The transverse-field Ising model on a polyhedron of 12 triangles and 2 quadrilaterals, at Γ = 0.5

With Pauli matrices on 10 sites, H = C − Γ Σ Xᵢ and C = Σ J ZᵢZⱼ over 22 bonds:
J = 2 on 1–3, 1–5, 2–3, 2–5, 2–6, 6–7, 6–9
J = 1 on 1–2, 3–7, 5–9, 7–8, 7–10, 8–9, 8–10, 9–10
J = −1 on 3–4, 3–6, 4–5, 4–7, 4–9, 5–6, 6–8
Bound the lowest energy E₀.

Bounds are rounded outwards (lower ones down, upper ones up), and the values g(b) are rounded down before they are summed. Errors come from the printed bounds.

C is least, −21, in 4 configurations, such as {1,2,7,9} down, which frustrates 1–2, 4–7, 4–9, 8–10. So −21 − 10×0.5 = −26 ≤ E₀ ≤ −21. Give each site half of its bonds' energy, of size at most ½Σ|J|. Xᵢ anticommutes with that, so E₀ ≥ −√(0.5² + 1.5²) − 2×√(0.5² + 2²) − √(0.5² + 2.5²) − 2×√(0.5² + 3²) − 3×√(0.5² + 3.5²) − √(0.5² + 4.5²) ≥ −29.471. That ignores frustration. Sharing out only 0.2C, and bounding the rest by C's minimum, E₀ ≥ −0.8×21 − √(0.5² + 0.3²) − 2×√(0.5² + 0.4²) − √(0.5² + 0.5²) − 2×√(0.5² + 0.6²) − 3×√(0.5² + 0.7²) − √(0.5² + 0.9²) ≥ −24.544.

No off-diagonal element is positive, so E₀ ≥ min Hψ/ψ over configurations, for any ψ > 0 (Barta). Take ψ = r^(C/2) with r = 0.68. If flipping site i raises C by 2bᵢ, then Hψ/ψ = Σ g(bᵢ) with g(b) = −b/2 − 0.5×0.68ᵇ, which is at least −4.516 at b = 9, −3.534 at 7, −3.05 at 6, −2.573 at 5, −2.107 at 4, −1.658 at 3, −1.232 at 2, −0.84 at 1, −0.5 at 0, −0.236 at −1, −0.082 at −2, −0.091 at −3, −0.339 at −4, −0.939 at −5, −2.058 at −6, −3.938 at −7, −11.584 at −9. The worst configuration at 9 of the 22 values of C:
C | configurations | down spins of the worst | Hψ/ψ
−21 | 4 | {1,2,7,9} | g(9) + 2g(7) + g(5) + 2g(4) + g(3) + g(2) + g(1) + g(0) ≥ −22.601
−19 | 4 | {3,4,5,6,8} | g(9) + 2g(7) + g(5) + g(4) + g(3) + 2g(2) + g(0) + g(−1) ≥ −21.122
−17 | 4 | {1,2,7,8,9} | 3g(7) + g(5) + 2g(3) + 2g(2) + g(0) + g(−2) ≥ −19.537
−7 | 52 | {1,2,3,7,9} | 2g(7) + g(4) + 2g(2) + 2g(1) + g(−1) + g(−2) + g(−7) ≥ −17.575
−3 | 122 | {1,2,6,7,9} | 2g(5) + g(3) + 2g(1) + 4g(0) + g(−9) ≥ −22.068
−1 | 146 | {3,4,5,8} | 2g(5) + g(3) + g(2) + g(1) + g(0) + g(−1) + 2g(−2) + g(−9) ≥ −21.36
1 | 134 | {1,2,3,5,6,8} | g(5) + 3g(4) + g(0) + g(−1) + 2g(−3) + g(−5) + g(−7) ≥ −14.689
7 | 60 | {1,2,3,5,7,9} | g(5) + 3g(2) + g(1) + g(−3) + g(−4) + g(−5) + 2g(−7) ≥ −16.354
23 | 2 | {4} | g(−2) + 2g(−3) + g(−4) + 3g(−5) + 2g(−6) + g(−7) ≥ −11.474
The other 13 values of C give at least −18.493, so Barta's bound is E₀ ≥ −22.601.

The eigenvector certifies −21.85522 ≤ E₀ ≤ −21.85521. It has mean X ≈ 0.24, and weight ≈ 0.92 on the 4 minima of C. Optimized Barta and Rayleigh bounds, with sizes counted after symmetry, and errors from that upper end relative to the 0.85521 that it gains below −21:
  log ψ ∝ C (1 parameter): −22.587 (86%) and −21.707 (17%)
  a weight per bond (13 parameters, 0.1 s): −21.894 (4.5%) and −21.824 (3.6%)
  + ZᵢZⱼ at distance 2 (28 parameters): −21.869 (1.6%) and −21.8462 (1.1%)
  + all ZᵢZⱼ (31 parameters): −21.867 (1.4%) and −21.8473 (0.92%)
  + any function of each bᵢ (56 parameters, 0.7 s): −21.85588 (0.078%) and −21.85486 (0.041%)
Minimizing ⟨H⟩ subject only to ⟨O†O⟩ ≥ 0 needs no enumeration. It gives −22.110 (30%; 101 moments) with O spanned by 1 and single Paulis, −21.936 (9.4%; 269 moments) with bond ZZ too and −21.85540 (0.022%; 1974 moments, 4 s) with all bond strings.

The two simple lower bounds at other fields, each retuned, with wC shared out among the sites and the rest bounded by C's minimum:
Γ | w | anticommutation ≥ | r | Barta ≥ | E₀ ≤
0.25 | 0.1 | −22.78 | 0.63 | −21.70 | −21.34
1 | 0.35 | −28.06 | 0.738 | −24.81 | −23.35
3 | 1 | −42.20 | 0.8608 | −38.32 | −34.75
10 | 1 | −104.45 | 0.9517 | −102.96 | −101.11